Order of two Bloch levels at M in a hexagonal lattice with space group P6₃/mmc

A particle in the infinite continuum has H = −∇² + V, with

V = −0.1 C₁ − 0.1 C₂
C₁ = cos x + cos y + cos(x − y)
C₂ = [sin x − sin y − sin(x − y)] sin z

The coordinates are the phases bᵢ·r of the cell's reciprocal basis, so ∇² = ∂x² + ∂x∂y + ∂y² + 0.25∂z², with energies in units of ħ²b₁²/2m. Reciprocal vectors G = (h, j, l) have integer entries, and |G|² = h² + hj + j² + 0.25l².

At Bloch vector k = (1/2, 0, 0), sector A is even under (x, y, z) → (−x, −x + y, z + π), (x, y, −z + π) and (−x, −y, z + π). Sector B is even under (x, y, −z + π), and odd under (−x, −x + y, z + π) and (−x, −y, −z). Bound their lowest levels, E_A and E_B, and Δ = E_B − E_A.

Bounds are rounded outwards (lower ones down, upper ones up). Percentages and bounds on Δ come from the printed numbers.

Term by term V ≥ −(0.1×3 + 0.1×3) = −0.6, and subdividing the cell proves V ≥ v = −0.301.

Sector A has symmetrized waves of kinetic energy 0.25, 0.5, 0.75, …, of which nine are needed.

function | kinetic energy t | mean square
f₁ = cos(x/2) | 0.25 | 1/2
f₂ = sin(x/2) sin z | 0.5 | 1/4
f₃ = cos(x/2 − y) | 0.75 | 1/2
f₄ = cos(3x/2 − y) + cos(x/2 + y) | 1.75 | 1
f₅ = sin(3x/2 − y) sin z + sin(x/2 + y) sin z | 2 | 1/2
f₆ = cos(3x/2) | 2.25 | 1/2
f₇ = sin(3x/2) sin z | 2.5 | 1/4
f₈ = cos(3x/2 − 2y) + cos(x/2 − 2y) | 3.25 | 1
f₉ = sin(3x/2 − 2y) sin z − sin(x/2 − 2y) sin z | 3.5 | 1/2

C₁f₁ = (1/2) f₁ + f₃ + (1/2) f₄ + (1/2) f₆
C₂f₁ = (1/2) f₂ − (1/2) f₅ + (1/2) f₇
Vf₁ = −0.05 f₁ − 0.05 f₂ − 0.1 f₃ − 0.05 f₄ + 0.05 f₅ − 0.05 f₆ − 0.05 f₇
C₁f₃ = f₁ + (1/2) f₄ + (1/2) f₈
C₂f₃ = −f₂ + (1/2) f₅ − (1/2) f₉
Vf₃ = −0.1 f₁ + 0.1 f₂ − 0.05 f₄ − 0.05 f₅ − 0.05 f₈ + 0.05 f₉

So f₁ has energy θ = 0.25 − 0.05 = 0.2, and squared couplings (after normalization) w₂ = 0.05²/2 = 0.00125, w₃ = 0.1² = 0.01, w₄ = 0.05²×2 = 0.005, w₅ = 0.05² = 0.0025, w₆ = 0.05² = 0.0025 and w₇ = 0.05²/2 = 0.00125. Orthogonal to f₁ and f₃, H ≥ t + v ≥ 0.5 − 0.301 = 0.199. So E = 0.1582 is a lower bound if the Schur complement of H − E on f₁ and f₃ is nonnegative. Each other function lowers that by at most the product of its couplings over t + v − E, which leaves 1/2 × [[a, b], [b, c]], with
a = 0.0418 − 0.00125/0.0408 − 0.005/1.2908 − 0.0025/1.5408 − 0.0025/1.7908 − 0.00125/2.0408 ≥ 0.00365
c = 0.5918 − 0.005/0.0408 − 0.005/1.2908 − 0.0025/1.5408 − 0.005/2.7908 − 0.0025/3.0408 ≥ 0.46114
|b| = |−0.1 + 0.0025/0.0408 − 0.005/1.2908 + 0.0025/1.5408| ≤ 0.04098
As a > 0 and ac ≥ b², E_A ≥ 0.1582. From above, f₁ + u f₃ has energy (0.2 − 0.2 u + 0.75 u²)/(1 + u²), and u = 0.18 gives E_A ≤ 0.1824.

Sector B starts at t = 0.25, 0.5, 1, …, of which twelve are needed.

function | t | mean square
g₁ = sin(x/2) | 0.25 | 1/2
g₂ = cos(x/2) sin z | 0.5 | 1/4
g₃ = cos(x/2 − y) sin z | 1 | 1/4
g₄ = sin(x/2) cos 2z | 1.25 | 1/4
g₅ = sin(3x/2 − y) + sin(x/2 + y) | 1.75 | 1
g₆ = cos(3x/2 − y) sin z + cos(x/2 + y) sin z | 2 | 1/2
g₇ = sin(3x/2) | 2.25 | 1/2
g₈ = cos(3x/2) sin z | 2.5 | 1/4
g₉ = sin(3x/2 − y) cos 2z + sin(x/2 + y) cos 2z | 2.75 | 1/2
g₁₀ = sin(3x/2 − 2y) − sin(x/2 − 2y) | 3.25 | 1
g₁₁ = cos(3x/2 − 2y) sin z + cos(x/2 − 2y) sin z | 3.5 | 1/2
g₁₂ = sin(3x/2 − 2y) cos 2z − sin(x/2 − 2y) cos 2z | 4.25 | 1/2

C₁g₁ = −(1/2) g₁ + (1/2) g₅ + (1/2) g₇
C₂g₁ = (1/2) g₂ − g₃ + (1/2) g₆ − (1/2) g₈
Vg₁ = 0.05 g₁ − 0.05 g₂ + 0.1 g₃ − 0.05 g₅ − 0.05 g₆ − 0.05 g₇ + 0.05 g₈
C₁g₃ = g₂ + (1/2) g₆ + (1/2) g₁₁
C₂g₃ = −(1/2) g₁ + (1/2) g₄ + (1/4) g₅ − (1/4) g₉ − (1/4) g₁₀ + (1/4) g₁₂
Vg₃ = 0.05 g₁ − 0.1 g₂ − 0.05 g₄ − 0.025 g₅ − 0.05 g₆ + 0.025 g₉ + 0.025 g₁₀ − 0.05 g₁₁ − 0.025 g₁₂

Here θ = 0.25 + 0.05 = 0.3, and w₂ = 0.05²/2 = 0.00125, w₃ = 0.1²/2 = 0.005, w₅ = 0.05²×2 = 0.005, w₆ = 0.05² = 0.0025, w₇ = 0.05² = 0.0025 and w₈ = 0.05²/2 = 0.00125. Keeping g₁ and g₃, with E = 0.179 below 0.5 − 0.301:
a = 0.121 − 0.00125/0.02 − 0.005/1.27 − 0.0025/1.52 − 0.0025/1.77 − 0.00125/2.02 ≥ 0.0508
c = 0.4105 − 0.005/0.02 − 0.00125/0.77 − 0.00125/1.27 − 0.0025/1.52 − 0.000625/2.27 − 0.00125/2.77 − 0.0025/3.02 − 0.000625/3.77 ≥ 0.1545
|b| = |0.05 − 0.0025/0.02 − 0.0025/1.27 − 0.0025/1.52| ≤ 0.0787
As a > 0 and ac ≥ b², E_B ≥ 0.179. From above, g₁ + u g₃ has energy (0.3 + 0.1 u + 0.5 u²)/(1 + 0.5 u²), and u = −0.14 gives E_B ≤ 0.293.

So far −0.0034 ≤ Δ ≤ 0.1348, which leaves the order open. Now let P project on a sector's n functions of least kinetic energy, listed above or not. Ritz's upper bound ignores the rest. Schur's lower bound keeps the couplings to them, but lowers V to −0.301 among them. Aronszajn's lowers W = V + 0.301 ≥ 0 to WP(PWP)⁻¹PW, and also bounds the second level, which Temple's inequality needs.

sector | n | Ritz (upper) | Schur | Aronszajn | Temple | (upper − best lower)/splitting | time
A | 1 | 0.200 | 0.139 | 0.148 | −1.083 | 48% | 5 ms
A | 3 | 0.1810 | 0.1724 | 0.1728 | 0.1443 | 7.5% | 4 ms
A | 7 | 0.1757 | 0.1736 | 0.1736 | 0.1642 | 1.9% | 5 ms
A | 17 | 0.173910 | 0.173897 | 0.173898 | 0.173757 | 0.011% | 5 ms
A | 38 | 0.17389861 | 0.17389859 | 0.17389859 | 0.17389827 | 1.8×10⁻⁵% | 7 ms
B | 1 | 0.30 | 0.18 | 0.19 | no bound | 101% | 5 ms
B | 3 | 0.2886 | 0.2811 | 0.2814 | 0.2134 | 6.6% | 5 ms
B | 7 | 0.28281 | 0.28248 | 0.28248 | 0.27819 | 0.30% | 5 ms
B | 17 | 0.282532 | 0.282520 | 0.282520 | 0.282204 | 0.011% | 5 ms
B | 39 | 0.28252126 | 0.28252125 | 0.28252125 | 0.28252101 | 9.2×10⁻⁶% | 8 ms

Hence 0.10862264 ≤ Δ ≤ 0.10862267, and A is lower. Among all the levels at this k (uncertified), E_A is band 1 and E_B is band 2.

First-order perturbation theory gives Δ = 0.1. Second order gives 0.2 − 0.00125/0.25 − 0.01/0.5 − 0.005/1.5 − 0.0025/1.75 − 0.0025/2 − 0.00125/2.25 ≈ 0.168433 for A, which is provably too low, by about 5.0% of |Δ|. For B it gives 0.3 − 0.00125/0.25 − 0.005/0.75 − 0.005/1.5 − 0.0025/1.75 − 0.0025/2 − 0.00125/2.25 ≈ 0.281766, which is provably too low, by about 0.70% of |Δ|.

Against E_B ≈ 0.2825213, at n = 7 the Ritz value, 0.2828011, is 0.0002798 too high and the Schur bound, 0.2824816, is 0.0000397 too low. The omitted part of the state has mean kinetic energy 2.6 and mean potential −0.02 (uncertified), where the bound assumes −0.301. Giving every omitted function the least of their kinetic energies, 2.5, makes the Schur bound 0.2824502, which multiplies its error by 1.8. Using the floor −0.6 instead makes the Schur bound 0.2824258, which multiplies its error by 2.4.